Intensity-dependent Rabi model with a Kerr term: lowest level of a sector

A doublet (σz = ±1, σ₊ = σ₋† = |↑⟩⟨↓|) couples to an untruncated oscillator a. In units of a's quantum,
H = a†a + 0.5σz + 0.05a†²a² + 0.3(a√(a†a) + √(a†a)a†)(σ₊ + σ₋).
Enclose the lowest energy E among the states that H connects to |0,↑⟩ (no quanta).

Bounds, which may include a small safety margin, are rounded outwards (lower ones down, upper ones up). Gaps, misses and percentage errors come from the printed numbers.

a√(a†a)σ₋ annihilates |0,↑⟩, and √(a†a)a†σ₋ and √(a†a)a†σ₊ alternately generate |0,↑⟩, |1,↓⟩, |2,↑⟩, |3,↓⟩, |4,↑⟩, …. In this chain d(n) = ⟨n|H|n⟩ and β(n) = ⟨n−1|H|n⟩², counting sites from 0.
|2j,↑⟩: d(2j) = 2j + 0.5 + 0.05(2j)(2j−1) = 0.2j² + 1.9j + 0.5, β(2j) = 0.09(2j)².
|2j+1,↓⟩: d(2j+1) = (2j+1) − 0.5 + 0.05(2j+1)(2j) = 0.2j² + 2.1j + 0.5, β(2j+1) = 0.09(2j+1)².
Thus d = 0.5, 0.5, 2.6, 2.8, 5.1, 5.5, 8, 8.6, … and β = 0, 0.09, 0.36, 0.81, 1.44, 2.25, 3.24, 4.41, ….

For any weight q > 0, a link can lower the energy by at most qψ(n)² + (β/q)ψ(n−1)², by a completed square. So H ≥ diag R, with R(n) = d(n) − q(n) − β(n+1)/q(n+1) and q(0) = 0. The weights q(2j) = 0.75(2j) and q(2j+1) = 0.25(2j+1) give
R(2j) = 0.2j² + 1.9j + 0.5 − 0.75(2j) − 0.36(2j+1) = 0.2j² − 0.32j + 0.14,
R(2j+1) = 0.2j² + 2.1j + 0.5 − 0.25(2j+1) − 0.12(2j+2) = 0.2j² + 1.36j + 0.01.
So R = 0.14, 0.01, 0.02, 1.57, 0.3, … and E ≥ R(1) = 0.01.

Now keep sites 0 to 4 exact. For the tail, q(2j) = 2j and q(2j+1) = 0.75(2j+1) give
R(2j) = 0.2j² + 1.9j + 0.5 − 2j − 0.12(2j+1) = 0.2j² − 0.34j + 0.38,
R(2j+1) = 0.2j² + 2.1j + 0.5 − 0.75(2j+1) − 0.09(2j+2) = 0.2j² + 0.42j − 0.43.
Beyond site 4, R(n) ≥ R(6) = 1.16 ≥ x = 0.104, so there the pivots of H − x, eliminated inwards by p(n) = d(n) − x − β(n+1)/p(n+1), are at least q(n). From q(5) = 3.75, rounding down:
p(4): 4.996 − 2.25/3.75 → 4.396
p(3): 2.696 − 1.44/4.396 → 2.368
p(2): 2.496 − 0.81/2.368 → 2.153
p(1): 0.396 − 0.36/2.153 → 0.228
p(0): 0.396 − 0.09/0.228 → 0.001
All are positive, so E ≥ 0.104. The state ψ = (38, −50, 14, −5, 1) has Σψ² = 4166 and Σdψ² = 722 + 1250 + 509.6 + 70 + 5.1 = 2556.7, and the links subtract 2(1900√0.09 + 700√0.36 + 70√0.81 + 5√1.44) ≥ 2118, so ⟨H⟩ ≤ (2556.7 − 2118)/4166 ≤ 0.106.

The coupling lowers the level by S = d(0) − E ≈ 0.395. Each row is a separate certificate, whose pivots keep more digits than the worked ones.
last site kept | lower (pivots) | upper (chain cut there) | gap/S | time
1 | 0.09 | 0.21 | 0.30 | 4 ms
2 | 0.104 | 0.119 | 0.038 | 3 ms
3 | 0.1047 | 0.1069 | 0.0056 | 3 ms
5 | 0.105025 | 0.105047 | 5.6e-5 | 6 ms
6 | 0.1050285 | 0.1050307 | 5.6e-6 | 5 ms
8 | 0.1050293266 | 0.1050293365 | 2.5e-8 | 4 ms

The bound 0.01 misses by 24% of S, of which 59% is ⟨R⟩ − R(1) and 41% the dropped squares. Uncertified, ⟨a†a⟩ ≈ 0.715 and ⟨σz⟩ ≈ −0.214.

Site 0 has the same d as a neighbour, so nondegenerate perturbation theory about it doesn't exist. Without the even links (rotating-wave approximation) the lowest level is in the pair |0,↑⟩, |1,↓⟩, at 0.5 − √(0² + 0.09) ≈ 0.2000, which is too high by 24% of S.

With the couplings scaled by λ, new round weights, and the miss and S taken from each row's upper bound:
λ | bound from the least R | E | its miss/S
0.25 | 0.41250 | [0.41960, 0.41961] | 8.8%
0.5 | 0.3150 | [0.3280, 0.3281] | 7.6%
1.5 | −0.490 | [−0.199, −0.198] | 42%
2 | −1.025 | [−0.702, −0.701] | 27%
3 | −4.900 | [−3.909, −3.908] | 23%